Bazley's bounds for two particles in a two-dimensional trap, with van der Waals repulsion

Two particles in ℝ² have H = ½(p₁² + p₂² + r₁² + r₂²) + V in oscillator units, with V = 800/r⁶ at distance r. E is the lowest level with relative angular momentum 3 (as for polarized fermions) and an unexcited centre of mass.

Bounds are rounded outwards (lower ones down, upper ones up). Gaps come from the printed numbers.

Write the state as f(r) times the free r³ exp(−r²/4). On f, H = 5 + K + V, and means ⟨…⟩ have the weight r⁷ exp(−r²/2). Here Krᵏ = k rᵏ − k(k + 6) rᵏ⁻², so Kr² = −16 + 2r². ⟨Krᵏ⟩ = 0 gives ⟨r⁻⁶⟩ = 1/48, ⟨r⁻⁴⟩ = 1/24, ⟨r⁻²⟩ = 1/6, ⟨r²⟩ = 8, ⟨r⁴⟩ = 80, ⟨r⁶⟩ = 960, ⟨r⁸⟩ = 13440 and ⟨r¹⁰⟩ = 215040.

K has eigenfunctions f₀ = 1 and f₁ = 1 − (1/8)r², at 0 and 2, and ⟨f₁²⟩ = ⟨1 − (1/4)r² + (1/64)r⁴⟩ = 1 − 2 + 5/4 = 1/4. If P projects on the first n, Schwarz's inequality gives Bazley's V ≥ P(PV⁻¹P)⁻¹P. K plus this smaller operator is an n × n matrix with all other levels untouched, so its levels are lower bounds. V⁻¹ = r⁶/800 needs
⟨f₀|r⁶|f₀⟩ = ⟨r⁶⟩ = 960
⟨f₀|r⁶|f₁⟩ = ⟨r⁶ − (1/8)r⁸⟩ = 960 − 1680 = −720
⟨f₁|r⁶|f₁⟩ = ⟨r⁶ − (1/4)r⁸ + (1/64)r¹⁰⟩ = 960 − 3360 + 3360 = 960.
Normalized, V⁻¹ ≈ [[1.200, −1.800], [−1.800, 4.800]], which is inverted before rounding.
n = 1 gives the level 800/960 ≈ 0.833 < 2, so E − 5 ≥ 0.833.
For n = 2, inverting and adding K gives [[1.9048, 0.7143], [0.7143, 2.4762]], with lowest eigenvalue 2.1905 − √(0.2857² + 0.7143²) ≈ 1.421 < 4, so E − 5 ≥ 1.421.

From above, ⟨1/r⁶ − (1/8)/r⁴⟩ = 1/48 − 1/192 = 1/64 and ⟨1/r⁶ − (1/4)/r⁴ + (1/64)/r²⟩ = 1/48 − 1/96 + 1/384 = 5/384 give the Ritz matrix [[16.667, 25.000], [25.000, 43.667]], with lowest eigenvalue 30.167 − √(13.5² + 25.000²) ≈ 1.755. Here are the bounds on E − 5, with gaps relative to V's shift of this level, about 1.48.
n | lower | upper | gap
1 | 0.833 | 16.667 | 1070%
2 | 1.421 | 1.755 | 23%
4 | 1.452 | 1.505 | 3.6%
8 | 1.4757 | 1.4819 | 0.42%
16 | 1.47865 | 1.47895 | 0.020%
32 | 1.4788720 | 1.4788784 | 0.00043%
Inner projections and Rayleigh–Ritz on 24 powers of r, odd ones included (0.24 s), give 1.47887637 ≤ E − 5 ≤ 1.47887671. Altogether 6.47887637 ≤ E ≤ 6.47887671.